Ground-state bootstrap of two planar rotors with antiferromagnetic coupling

The angles φⱼ have period 2π, and nⱼ = −i ∂/∂φⱼ has no cut-off. H = n₁² + n₂² + V, with
  V = 4 cos φ₁ + 4 cos φ₂ + 4 cos(φ₁ − φ₂).
Bound the ground energy E₀ on both sides.

Bounds, including derived ones, are rounded outwards (lower ones down, upper ones up). Gaps and growth factors come from the printed numbers.

The ground state is invariant under (φ₁, φ₂) → (−φ₁, −φ₂) and (φ₁, φ₂) → (φ₂, φ₁). For an angle θ, write i[H, θ] = 2κm with [θ, m] = i, and V′ = i[m, V]. The stationarity of m sin tθ is the recursion 2κt⟨m cos tθ m⟩ = ⟨V′ sin tθ⟩ − ½κt³⟨cos tθ⟩. For instance, at t = 1:
  θ = φ₁: κ = 1, m = n₁, V′ = −4 sin φ₁ − 4 sin(φ₁ − φ₂)
    ⟨m cos θ m⟩ = −1 − 0.25⟨cos φ₁⟩ − ⟨cos φ₂⟩ + ⟨cos 2φ₁⟩ + ⟨cos(2φ₁ − φ₂)⟩
  θ = φ₁ − φ₂: κ = 2, m = 0.5n₁ − 0.5n₂, V′ = −2 sin φ₁ + 2 sin φ₂ − 4 sin(φ₁ − φ₂)
    ⟨m cos θ m⟩ = −0.5 − 0.25⟨cos φ₁⟩ − 0.25⟨cos φ₂⟩ − 0.25⟨cos(φ₁ − φ₂)⟩ + 0.25⟨cos(2φ₁ − φ₂)⟩ + 0.25⟨cos(φ₁ − 2φ₂)⟩ + 0.5⟨cos(2φ₁ − 2φ₂)⟩

For a real periodic F, H is the local energy ε = (H exp F)/exp F plus a positive form in the operators ∂ⱼ − ∂ⱼF. Take
  F = −0.98 cos φ₁ − 0.98 cos φ₂ − 0.82 cos(φ₁ − φ₂)
  ∂₁F = 0.98 sin φ₁ + 0.82 sin(φ₁ − φ₂)
  ∂₂F = 0.98 sin φ₂ − 0.82 sin(φ₁ − φ₂)
  ε = −1.6328 + 2.2164 cos φ₁ + 2.2164 cos φ₂ + 0.4802 cos 2φ₁ + 2.36 cos(φ₁ − φ₂) + 0.4802 cos 2φ₂ + 0.8036 cos(2φ₁ − φ₂) + 0.8036 cos(φ₁ − 2φ₂) + 0.6724 cos(2φ₁ − 2φ₂)
A sum of squares proves ε ≥ −4.31, so E₀ ≥ −4.31.

At level L, an operator O combines products of up to L of V's exponentials, and of up to L − 1 with one nⱼ. Every state has ⟨O†O⟩ ≥ 0, and the ground state is stationary and has ⟨O†[H, O]⟩ ≥ 0 too. The least and greatest ⟨H⟩ that they allow bound E₀, by exactly checked semidefinite duals. The gap is from the lower bound to the best trial energy, relative to the zero-point energy, E₀ − min V ≈ 2.27.

L | operators | lower, from ⟨O†O⟩ alone | lower | upper | gap | seconds
1 | 9 | −4.31 | −4.10 | none | 0.16 | 0.06
2 | 33 | −3.773 | −3.739 | −3.09 | 0.0049 | 0.1
3 | 75 | −3.7356 | −3.728031 | −3.42 | 2.0×10⁻⁵ | 1

Trial states give E₀ ≤ −3.44 (a product state) and E₀ ≤ −3.727986 (all |nⱼ| ≤ 15). The bootstrap's upper bound can't pass about −3.666, the ground energy with n shifted by (0.5, 0.5), whose commutators are the same. With constraints left out at level 2:

restriction | lower | distance from the best trial energy grows by
no exponential multiplies an nⱼ | −3.800 | ×6.5
only multiples of one term's angle | −3.755 | ×2.5
⟨O†[H, O]⟩ ≥ 0 only at level 1, stationarity kept | −3.771 | ×3.9
no new operator uses φ₁ or φ₂ | −3.93 | ×18
no new operator uses φ₁ − φ₂ | −3.780 | ×4.7

The constraints bound other means too. The last two columns are uncertified.

mean of | certified at level 2, with ⟨H⟩ ≤ the trial energy | an optimum of ⟨O†O⟩ ≥ 0 at level 1 | product state
cos(φ₁ − φ₂) | [−0.183, −0.090] | −0.29 | −0.14
cos φ₁ | [−0.527, −0.482] | −0.48 | −0.50
n₁² | [0.398, 0.453] | 0.36 | 0.56
n₁n₂ | [−0.030, 0.046] | −0.12 | 0 within 10⁻⁴

O = −sin φ₁ + sin φ₂ + 0.3 sin(φ₁ − φ₂) has zero mean, ⟨O[H, O]⟩ ≤ 1.227 and ⟨O²⟩ ≥ 2.182, so E₁ − E₀ ≤ 0.563 (diagonalization gives 0.446). The harmonic approximation min V + ½Σω, with min V ≈ −6 and ω ≈ 2.00, 3.46, gives −3.27, which is provably too high.